H₂⁺ at a bond length of 4 in a spheroidal cavity: a lower bound from the local energy, built term by term

An electron moves around two fixed nuclei on the z axis: A, of charge 1, at z = −2, and B, of charge 1, at z = 2. Its distances are a from A and b from B. A hard wall confines it to a + b ≤ 6. E is the ground-state energy. In atomic units, without the constant Coulomb energy between A and B,
  H = −∇²/2 + V, with V = −1/a − 1/b.
A large variational calculation gives E ≈ −0.33194 (computed). The task is to prove a lower bound without a basis set.

The configurations are |a − b| ≤ 4 ≤ a + b ≤ 6. Let c = (a² + b² − 16)/(2ab), the cosine of the angle between the directions to A and B. The lowest state is unique and has no nodes, so it is a function of a and b that is symmetric in a and b. With Δ = ∇²,
  |∇a|² = 1, |∇b|² = 1, ∇a·∇b = c, Δa = 2/a, Δb = 2/b.

The local energy of φ = exp(−S) is
  W = Hφ/φ = V + ΔS/2 − |∇S|²/2.
For any state ψ of this form, integration by parts gives ⟨ψ|H − W|ψ⟩ = ∫|∇ψ − ψ∇φ/φ|²/2 ≥ 0, so E ≥ inf W (Barta's inequality). Here S must be finite inside the region. It may have cusps, but no kink across a surface, which would add a delta function to W. W is concave in the coefficients of S, so optimizing them is a convex problem with one constraint for each configuration, and only a few constraints are active. Adding a multiple of f to S changes W at the rate Δf/2 − ∇S·∇f. It can raise the best bound by at most its coefficient times the sum of these rates, weighted by the active constraints' Lagrange multipliers. Limits are for ε → 0⁺. Where W diverges, the constraint is that its leading coefficient is not negative, and the rates are those of that coefficient. The rates use the printed coefficients. Multipliers and optimized values are only computed. The multipliers add up to 1, apart from those where W diverges, and negligible ones are left out. “Proved” means that W ≥ the bound, with its denominators cleared, was verified rigorously for all configurations by Bernstein subdivision. Proved bounds are rounded down, and the gaps and their percentages come from the bounds and E as printed.

Start with S = α(a + b) + β ln(6 − a − b), for which
  W = (α − 1)/a + (α − 1)/b − β/(a(6 − a − b)) − β/(b(6 − a − b)) − β/(6 − a − b)² − βc/(6 − a − b)² − (α − β/(6 − a − b))² − c(α − β/(6 − a − b))².
With β = −0.7 and α = 0.65, E ≥ −1.48 is proved, which leaves a gap of 1.1 to the computed E.
At the optimum, the active constraints are:
  (1) a = 4.59, b = 0.59 (on the axis, on the side of B): multiplier 1
  (2) a = 4 + ε, b = ε (at B): εW → α − β/2 − 1, multiplier 4.1
Constraint (1) lies on a = 4 + b, where
  W = (α − 1)/b − β/(2b(1 − b)) − β/(2(1 − b)(4 + b)) − β/(2(1 − b)²) + (α − 1)/(4 + b) − (2α − β/(1 − b))²/2.

Each new term comes from a scan of simple ones, with constants sized from the variational wave function. Every candidate in turn is added, with all the coefficients roughly optimized, and one is picked by how much of the gap it closes, with a penalty for a long Δf. The other candidates shown are sampled afterwards, favouring those that gain, but leaving out any that beat it or nearly tie. Pairs of the candidates shown are tried too, though some may be skipped. A pair is kept only if it looks clearly better than those tried that include the term picked and have no tiny coefficient. The search also tries dropping a term that it added earlier, or changing any constant in it. These tries are reported only when they are adopted.

Round 1. About 35 candidates are tried for a term γf, including these:
  f = ln(30 + a² + b²), Δf = 4(106 + a² + b²)/(30 + a² + b²)².
  f = (a + b)³, Δf = 6a²/b + 30a + 6b²/a + 30b + 12ac + 12bc.
  f = a²/(5 + a) + b²/(5 + b), Δf = 6/(5 + a) − 6a/(5 + a)² + 2a²/(5 + a)³ + 6/(5 + b) − 6b/(5 + b)² + 2b²/(5 + b)³.
  f = 1/(a² + b²), Δf = −4(32 − a² − b²)/(a² + b²)³.
  f = ln(5 + a) + ln(5 + b), Δf = 2/(a(5 + a)) − 1/(5 + a)² + 2/(b(5 + b)) − 1/(5 + b)².
  f = (a + b)², Δf = 12 + 4a/b + 4b/a + 4c.
With all the coefficients optimized again:
  f | rates at (1), (2) | weighted sum | best γ | bound
  ln(30 + a² + b²) | −0.51, 0 | −0.51 | −2.7 | −0.37
  (a + b)³ | −270, 48 | −73 | −0.0030 | −1.29
  a²/(5 + a) + b²/(5 + b) | −2.1, 0 | −2.1 | −0.90 | −0.42
  1/(a² + b²) | 0.066, 0 | 0.066 | 9.2 | −0.87
  ln(5 + a) + ln(5 + b) | −0.55, 0.2 | 0.27 | 6.4 | −0.41
  (a + b)² | −38, 8 | −5.2 | −0.039 | −1.30
Keep ln(30 + a² + b²), so that S = α(a + b) + β ln(6 − a − b) + γ ln(30 + a² + b²).
With γ = −2.7, β = −1 and α = 0.558, E ≥ −0.373 is proved, which leaves a gap of 0.041.
At the optimum, the active constraints are:
  (1) a = 2.09, b = 2.09 (in the midplane): multiplier 0.74
  (2) a = 4.41, b = 0.41 (on the axis, on the side of B): multiplier 0.26
  (3) a = 3 − ε, b = 3 − ε (at the wall, in the midplane): ε²W → −5β²/18 − 5β/18, multiplier 0.97

Round 2. About 30 candidates are tried for a term δf, including these:
  f = ab/(10 + a + b), Δf = 2a/(b(10 + a + b)) + 2b/(a(10 + a + b)) + 2c/(10 + a + b) − 2a(2 + c)/(10 + a + b)² − 2b(2 + c)/(10 + a + b)² + 4ab(1 + c)/(10 + a + b)³.
  f = ab/(1 + ab), Δf = −(16 − 3a² − 16ab − 3b² + a³b + ab³)/(ab(1 + ab)³).
  f = ln(a + b), Δf = 2/(a(a + b)) + 2/(b(a + b)) − 2(1 + c)/(a + b)².
  f = ln(10 + a² + b²), Δf = 4(46 + a² + b²)/(10 + a² + b²)².
  f = ab/(5 + ab), Δf = −5(80 − 15a² − 16ab − 15b² + a³b + ab³)/(ab(5 + ab)³).
  f = 1/(a² + b²).
With all the coefficients optimized again:
  f | rates at (1), (2), (3) | weighted sum | best δ | bound
  ab/(10 + a + b) | 0.024, 0.030, 0 | 0.026 | 0.71 | −0.359
  ab/(1 + ab) | 0.011, −0.94, 0 | −0.24 | −0.017 | −0.368
  ln(a + b) | 0.153, −0.482, 0 | −0.012 | −0.20 | −0.370
  ln(10 + a² + b²) | 0.25, −0.59, 0 | 0.032 | 0.33 | −0.366
  ab/(5 + ab) | 0.025, −0.28, 0 | −0.054 | −0.18 | −0.365
  1/(a² + b²) | −0.055, 0.054, 0 | −0.027 | −0.33 | −0.367
Some of their pairs, including the one that looked best, as δf + ηg:
  f | g | best δ, η | bound
  ab/(10 + a + b) | ab/(5 + ab) | 0.61, −0.093 | −0.351
  ln(a + b) | 1/(a² + b²) | −0.72, −1.1 | −0.354
  ab/(5 + ab) | 1/(a² + b²) | −0.13, −0.34 | −0.364
  ln(a + b) | ln(10 + a² + b²) | −0.94, 1.2 | −0.348
Keep ln(a + b) and ln(10 + a² + b²), so that S = α(a + b) + β ln(6 − a − b) + γ ln(30 + a² + b²) + δ ln(a + b) + η ln(10 + a² + b²).
With η = 1.2, δ = −0.95, γ = −4.7, β = −1 and α = 0.7604, E ≥ −0.3488 is proved, which leaves a gap of 0.017.
At the optimum, the active constraints are:
  (1) a = 3.51, b = 0.87 (on the side of B): multiplier 0.82
  (2) a = 4.7, b = 0.7 (on the axis, on the side of B): multiplier 0.09
  (3) a = 3.35, b = 0.65 (between A and B, on the side of B): multiplier 0.09
  (4) a = 3 − ε, b = 3 − ε (at the wall, in the midplane): ε²W → −5β²/18 − 5β/18, multiplier 0.18

Round 3. About 18 candidates are tried for a term ζf, including these:
  f = ln(1 + a) + ln(1 + b), Δf = 2/(a(1 + a)) − 1/(1 + a)² + 2/(b(1 + b)) − 1/(1 + b)².
  f = a/(2 + a) + b/(2 + b), Δf = 2/(a(2 + a)) − 4/(2 + a)² + 2a/(2 + a)³ + 2/(b(2 + b)) − 4/(2 + b)² + 2b/(2 + b)³.
  f = ln(10 + ab), Δf = −(160 − 30a² − 30b² − a³b − ab³)/(ab(10 + ab)²).
  f = 1/(a² + b²).
  f = (a − b)⁴, Δf = 8(a − b)³/a − 8(a − b)³/b + 24(1 − c)(a − b)².
  f = ab/(a + b), Δf = −2(16ab − a⁴ − a³b − ab³ − b⁴)/(ab(a + b)³).
With all the coefficients optimized again:
  f | rates at (1), (2), (3), (4) | weighted sum | best ζ | bound
  ln(1 + a) + ln(1 + b) | 0.081, −2.3, 0.67, 0 | −0.080 | −0.075 | −0.3427
  a/(2 + a) + b/(2 + b) | 0.015, −0.96, 0.27, 0 | −0.050 | −0.13 | −0.3421
  ln(10 + ab) | 0.057, −1.1, 0.26, 0 | −0.029 | −0.31 | −0.3404
  1/(a² + b²) | 0.00052, 0.082, −0.038, 0 | 0.0044 | 0.84 | −0.3458
  (a − b)⁴ | 93, −310, 130, 0 | 60 | 0.00014 | −0.3429
  ab/(a + b) | 0.10, −2.1, 0.63, 0 | −0.050 | −0.14 | −0.3415
Keep ln(10 + ab), so that S = α(a + b) + β ln(6 − a − b) + γ ln(30 + a² + b²) + δ ln(a + b) + η ln(10 + a² + b²) + ζ ln(10 + ab).
With ζ = −0.3, η = 1.2, δ = −1.2, γ = −5.22, β = −0.999 and α = 0.921, E ≥ −0.3407 is proved, which leaves a gap of 0.0088.
At the optimum, the active constraints are:
  (1) a = 3.29, b = 1.15 (on the side of B): multiplier 0.92
  (2) a = 4.75, b = 0.75 (on the axis, on the side of B): multiplier 0.06
  (3) a = 3.25, b = 0.75 (between A and B, on the side of B): multiplier 0.02
  (4) a = 4 + ε, b = ε (at B): εW → α − β/2 + δ/4 + 2ζ/5 − 1, multiplier 0.22

Round 4. Try other constants in the term ln(30 + a² + b²), written as ln(k + a² + b²):
  k = 100: −0.3383
  k = 200: −0.3393
Keep k = 100, so that S = α(a + b) + β ln(6 − a − b) + γ ln(100 + a² + b²) + δ ln(a + b) + η ln(10 + a² + b²) + ζ ln(10 + ab).
With ζ = −0.35, η = −0.06, δ = −1.24, γ = −7.8, β = −1 and α = 0.9506, E ≥ −0.3385 is proved, which leaves a gap of 0.0066.
At the optimum, the active constraints are:
  (1) a = 3.83, b = 1.01 (on the side of B): multiplier 0.63
  (2) a = 2.7, b = 1.3 (between A and B, on the side of B): multiplier 0.37
  (3) a = 3 − ε, b = 3 − ε (at the wall, in the midplane): ε²W → −5β²/18 − 5β/18, multiplier 0.83
  (4) a = 4 + ε, b = ε (at B): εW → α − β/2 + δ/4 + 2ζ/5 − 1, multiplier 0.18

Round 5. About 10 candidates are tried for a term κf, including these:
  f = (a − b)²/(20 + (a − b)²), Δf = 40(320 − 108a² + 216ab − 108b² + a⁴ − 4a³b + 6a²b² − 4ab³ + b⁴)/(ab(20 + a² − 2ab + b²)³).
  f = ln(1 + ab), Δf = −(16 − 3a² − 3b² − a³b − ab³)/(ab(1 + ab)²).
  f = ab/(1 + ab).
  f = a/(1 + a) + b/(1 + b), Δf = 2/(a(1 + a)) − 4/(1 + a)² + 2a/(1 + a)³ + 2/(b(1 + b)) − 4/(1 + b)² + 2b/(1 + b)³.
  f = 1/(a² + b²).
One more from the sample is left out, because its weighted sum of rates is unreliable.
With all the coefficients optimized again:
  f | rates at (1), (2), (3), (4) | weighted sum | best κ | bound
  (a − b)²/(20 + (a − b)²) | −0.064, 0.10, 0, −0.12 | −0.025 | −0.082 | −0.3364
  ln(1 + ab) | −0.70, 0.24, 0, 4 | 0.37 | 0.0065 | −0.3369
  ab/(1 + ab) | −0.21, 0.043, 0, 4 | 0.60 | 0.0051 | −0.3370
  a/(1 + a) + b/(1 + b) | −0.23, 0.050, 0, 1 | 0.054 | 0.031 | −0.3372
  1/(a² + b²) | 0.031, −0.070, 0, 0 | −0.0064 | −0.16 | −0.3378
Keep (a − b)²/(20 + (a − b)²), so that S = α(a + b) + β ln(6 − a − b) + γ ln(100 + a² + b²) + δ ln(a + b) + η ln(10 + a² + b²) + ζ ln(10 + ab) + κ(a − b)²/(20 + (a − b)²).
With κ = −0.08, ζ = −0.2, η = 0.13, δ = −1.2, γ = −7.56, β = −1 and α = 0.8705, E ≥ −0.3366 is proved, which leaves a gap of 0.0047.

So far, S = 0.8705(a + b) − ln(6 − a − b) − 7.56 ln(100 + a² + b²) − 1.2 ln(a + b) + 0.13 ln(10 + a² + b²) − 0.2 ln(10 + ab) − 0.08(a − b)²/(20 + (a − b)²)
gives E ≥ −0.3366. The gap is 0.41% of the first one. Optimized, all the terms give −0.3364, and leaving out one that was added earlier would give:
  without ln(100 + a² + b²): −0.361
  without ln(a + b): −0.3514
  without ln(10 + a² + b²): −0.3375
  without ln(10 + ab): −0.3383

The search went further. Those steps are left out, as each gained little or was not proved, but they did lead to a better bound. The best one proved is E ≥ −0.3358, which leaves a gap of 0.0039, and comes from
  S = 0.952(a + b) − ln(6 − a − b) − 8.12 ln(100 + a² + b²) − 1.34 ln(a + b) + 0.106 ln(10 + a² + b²) − 0.36 ln(10 + ab) − 0.06(a − b)²/(20 + (a − b)²) + 0.02(a/(1 + a) + b/(1 + b)).